Diffusion coefficient of a lattice gas whose particles have two internal states

Each site of an infinite chain is empty (0) or holds one particle, in state X or Y. Strings of adjacent sites change at these rates:
X0 ⇌ 0X: 1 both ways
XY ⇌ YX: 2 both ways
X0 ⇌ 0Y: 1 both ways
0X ⇌ Y0: 1 both ways
In equilibrium the sites are independent, and 0, X, Y have probabilities 3/7, 2/7, 2/7. Particles are conserved, so there is no gap: if nothing else is conserved, hydrodynamics predicts that a wave of small wave number k relaxes at the rate Dk². Bound the Green–Kubo coefficient D.

Bounds are rounded outwards (lower ones down, upper ones up). Percentages come from the printed bounds, and the one after “at least” is rounded down.

The density is 4/7, and the particle number's variance per site is χ = 12/49. By the Varadhan–Spohn formula, Dχ is the infimum of ΣPc(d + δG)². The sum is over the forward moves, of probability P, rate c and particle displacement d, and δG is the change in any weighted count G of local patterns. G = 0 gives Dχ ≤ (6/49) + (6/49) + (6/49) = 18/49, so D ≤ 3/2.

Upper bounds. Let N count a pattern, with * for any site. Scaling one count optimally removes b²/A, where b = ΣPc·d·δG and A = ΣPc·δG². For G = N(XY) − N(YX), the flux Pc splits by (d, δG), apart from (0, 0), as (−1, −1): 60/2401, (−1, 0): 174/2401, (−1, 1): 60/2401, (0, −2): 72/2401, (0, −1): 192/2401, (1, −1): 60/2401, (1, 0): 324/2401, (1, 1): 180/2401, (1, 2): 24/2401. The distinct gains from a pattern of up to 3 sites that contains no 0, alone or less its mirror image:
G | b | A | D ≤
N(XY) | 12/343 | 436/2401 | 1.473
N(XXY) | 24/2401 | 0.06956 | 1.495
N(XY) − N(YX) | 24/343 | 936/2401 | 1.449
N(XXY) − N(YXX) | 48/2401 | 0.1032 | 1.485
Together, N(XY) − N(YX), N(X*Y) − N(Y*X) and N(XXY) − N(YXX) have A = [[936/2401,−408/2401,528/16807], [−408/2401,1104/2401,0.09710], [528/16807,0.09710,0.1032]] and b = (24/343, 0, 48/2401). The weights −A⁻¹b = (−0.197, −0.0557, −0.0812) remove b·A⁻¹b, and give D ≤ 1.438.

Lower bounds. Take other reversible rates a, of either sign, on the same moves, such that forward minus backward rates in a window equal h(window less its last site) − h(window less its first). Then ΣPa·δG = 0 for every G, and Cauchy–Schwarz gives Dχ ≥ (ΣPad)²/Σ(Pa²/c).
With each rule padded to 2 sites, take a = 3 for X0→0X, 3 for XY→YX, 4 for X0→0Y, −4 for 0X→Y0. Then h = 7[X] + 4[Y], where brackets test a pattern. So Dχ ≥ (66/49)²/(264/49), and D ≥ 11/8.
With each rule padded to 4 sites, take a = 10 for 0X00→00X0, 9 for 0X0X→00XX, 8 for 0X0Y→00XY, 9 for XX00→X0X0, 8 for XX0X→X0XX, 7 for XX0Y→X0XY, 8 for YX00→Y0X0, 7 for YX0X→Y0XX, 6 for YX0Y→Y0XY, 4 for 0XY0→0YX0, 6 for 0XYX→0YXX, 5 for 0XYY→0YXY, 6 for XXY0→XYX0, 8 for XXYX→XYXX, 7 for XXYY→XYXY, 5 for YXY0→YYX0, 7 for YXYX→YYXX, 6 for YXYY→YYXY, 10 for 0X00→00Y0, 12 for 0X0X→00YX, 11 for 0X0Y→00YY, 9 for XX00→X0Y0, 11 for XX0X→X0YX, 10 for XX0Y→X0YY, 8 for YX00→Y0Y0, 10 for YX0X→Y0YX, 9 for YX0Y→Y0YY, −10 for 00X0→0Y00, −9 for 00XX→0Y0X, −8 for 00XY→0Y0Y, −12 for X0X0→XY00, −11 for X0XX→XY0X, −10 for X0XY→XY0Y, −11 for Y0X0→YY00, −10 for Y0XX→YY0X, −9 for Y0XY→YY0Y. Then h = 20[*X*] − 2[*XX] − 4[*XY] + 10[*Y*] + 2[*YX] + [*YY] − [X*X] + [X*Y] − 2[XX*] + 3[XXX] + 3[XXY] + 2[XY*] − 3[XYX] − 3[XYY] + [Y*X] + 2[Y*Y] − 4[YX*] + 3[YXX] + 3[YXY] + [YY*] − 3[YYX] − 3[YYY]. So Dχ ≥ (1188/343)²/(34.80), and D ≥ 1.407.

Optimizing over all patterns, or all such rates, within a window:
sites | independent choices of a | D ≥ | D ≤ | seconds
2 | 2 | 1.375 | 1.449 | <0.01
3 | 2 | 1.375 | 1.436 | 0.01
4 | 8 | 1.408 | 1.431 | 0.08
5 | 16 | 1.410 | 1.4289 | 1
6 | 54 | 1.4197 | – | 0.5

So 1.4197 ≤ D ≤ 1.4289, a width of 0.64% of the upper bound. The uncorrelated estimate G = 0 is too high by at least 4.9%. With the same rates at other densities (a on 5 sites, G on 4):
density | bound from G = 0 | D ≥ | D ≤
4/31 | 1.500 | 1.488 | 1.490
4/13 | 1.500 | 1.467 | 1.472
4/5 | 1.500 | 1.295 | 1.369
12/13 | 1.500 | 1.159 | 1.315